Consistent marginals for the XZ chain with off-diagonal exchange in a field

Each site n ∈ ℤ has a spin ½, with Pauli matrices Xₙ, Yₙ, Zₙ, and

H = Σₙ [−XₙXₙ₊₁ + 0.5 (XₙZₙ₊₁ + ZₙXₙ₊₁ + ZₙZₙ₊₁) − 0.5 Zₙ].

Bound the ground-state energy per site, e, by requiring a cluster's density matrix to look translation invariant.

Gaps and percentages come from the printed, rounded numbers, unless stated otherwise.

On sites 1, 2, 3, sharing each term equally among its copies gives

K = −(1/2) (X₁X₂ + X₂X₃) + (1/4) (X₁Z₂ + X₂Z₃ + Z₁X₂ + Z₂X₃ + Z₁Z₂ + Z₂Z₃) − (1/6) (Z₁ + Z₂ + Z₃),

whose translates add up to H. The lowest of the 8 levels of K is −1.50691. So e ≥ −1.5070 (bounds are verified and rounded outwards). Averaged over translations, the true state has the same reduced density matrix (marginal) on sites 1, 2 and on 2, 3, and minimizing ⟨K⟩ under that condition raises the bound to −1.4257. To see what matters, each row below requires one more operator to have the same mean on all its copies in the cluster. Each was picked for its gain and simplicity, from up to 13 tried at that step.

operator | copies' means in the previous optimal density matrix | e ≥ | part of the full gain so far
Zₙ | 0.59, 0.01, 0.59 | −1.4666 | 50%
Xₙ | −0.83, −0.73, −0.83 | −1.4257 | 100%

The multipliers of these conditions add terms that cancel between translates. Rounded, they give the certificate

K′ = −0.5 X₁X₂ − 0.5 X₂X₃ + 0.25 X₁Z₂ + 0.25 X₂Z₃ + 0.25 Z₁X₂ + 0.25 Z₂X₃ + 0.25 Z₁Z₂ + 0.25 Z₂Z₃ + 0.015 Z₁ − 0.53 Z₂ + 0.015 Z₃ − 0.315 X₁ + 0.63 X₂ − 0.315 X₃.

The lowest of the 8 levels of K′ is −1.42804. So e ≥ −1.4281. The last row's −1.4257 uses the multipliers before rounding, in a separate certificate.

On sites 1…4, equal shares give −1.4604, and equal marginals on 1, 2, 3 and on 2, 3, 4 give −1.4153.

operator | copies' means in the previous optimal density matrix | e ≥ | part of the full gain so far | lost if only this row is dropped (from unrounded values)
YₙYₙ₊₁ | 0.49, 0.20, 0.49 | −1.4462 | 31% | 15%
ZₙZₙ₊₁ | −0.15, −0.24, −0.15 | −1.4360 | 54% | 3%
Xₙ | −0.856, −0.785, −0.785, −0.856 | −1.4210 | 87% | 45%
Zₙ | 0.355, 0.287, 0.287, 0.355 | −1.4153 | 100% | 13%

Rounded, the multipliers of these conditions give

K″ = −0.34 X₁X₂ − 0.32 X₂X₃ − 0.34 X₃X₄ + 0.16 X₁Z₂ + 0.18 X₂Z₃ + 0.16 X₃Z₄ + 0.16 Z₁X₂ + 0.18 Z₂X₃ + 0.16 Z₃X₄ + 0.26 Z₁Z₂ − 0.02 Z₂Z₃ + 0.26 Z₃Z₄ − 0.04 Z₁ − 0.21 Z₂ − 0.21 Z₃ − 0.04 Z₄ + 0.14 Y₁Y₂ − 0.28 Y₂Y₃ + 0.14 Y₃Y₄ − 0.24 X₁ + 0.24 X₂ + 0.24 X₃ − 0.24 X₄.

The lowest of the 16 levels of K″ is −1.41771. So e ≥ −1.4178. The last row's −1.4153 uses the multipliers before rounding, in a separate certificate.

Matrix-product states of bond dimension χ give e ≤ −1.40222 (χ = 2), −1.403041 (χ = 4) and −1.403047 (χ = 8 to 32). The best product state found has −1.326806, so the correlation energy is about 0.076241. The table's three lower bounds impose no condition, equal means for the terms of H, and equal marginals. The gap from the third to −1.403047 is given relative to the correlation energy.

cluster | states | no condition | terms of H | marginals | gap | time
1, 2 | 4 | −1.820 | −1.820 | −1.820 | 547% | 0.02 s
1, 2, 3 | 8 | −1.5070 | −1.459 | −1.4257 | 30% | 0.02 s
1…4 | 16 | −1.4604 | −1.4153 | −1.4153 | 16% | 0.03 s
1…5 | 32 | −1.4461 | −1.4097 | −1.40354 | 0.65% | 0.05 s
1…6 | 64 | −1.435 | −1.4042 | −1.40347 | 0.55% | 0.2 s
1…7 | 128 | −1.430 | −1.40388 | −1.403096 | 0.064% | 3 s

Hence −1.403096 ≤ e ≤ −1.403047. The lower bound comes from the marginals on sites 1…7, by a separate certificate that is not printed. On sites 1…7, operators outside H close 94% of the gap left at −1.40388.

uncertified mean | optimum on 3 spins | on 7 | trial state
XₙXₙ₊₁ | 0.744 | 0.763 | 0.763
XₙZₙ₊₁ | −0.428 | −0.421 | −0.422
ZₙXₙ₊₁ | −0.428 | −0.421 | −0.422
ZₙZₙ₊₁ | −0.176 | −0.071 | −0.070
Zₙ | 0.330 | 0.366 | 0.366
Xₙ | −0.731 | −0.861 | −0.862

The optimum has entropy 0.41 bits on sites 1, 2, 3 but 0.54 on 1, 2, a drop that no translation-invariant state can have. On 1…7 the drop is 0.21 bits.

With coefficient g on O = Zₙ, equal marginals within sites 1…6 and freshly optimized trial states with χ ≤ 16 give:

g | e ≥ | e ≤ | product state | gap | ⟨O⟩ at the optimum | in the trial state
−0.25 | −1.3202 | −1.3178 | −1.2316 | 2.8% | 0.299 | 0.315
−0.5 | −1.40347 | −1.403047 | −1.326806 | 0.55% | 0.363 | 0.366
−0.75 | −1.500997 | −1.500952 | −1.436084 | 0.069% | 0.417 | 0.417
−1 | −1.611487 | −1.611470 | −1.558616 | 0.032% | 0.467 | 0.467
−1.5 | −1.870012 | −1.870005 | −1.840219 | 0.024% | 0.567 | 0.567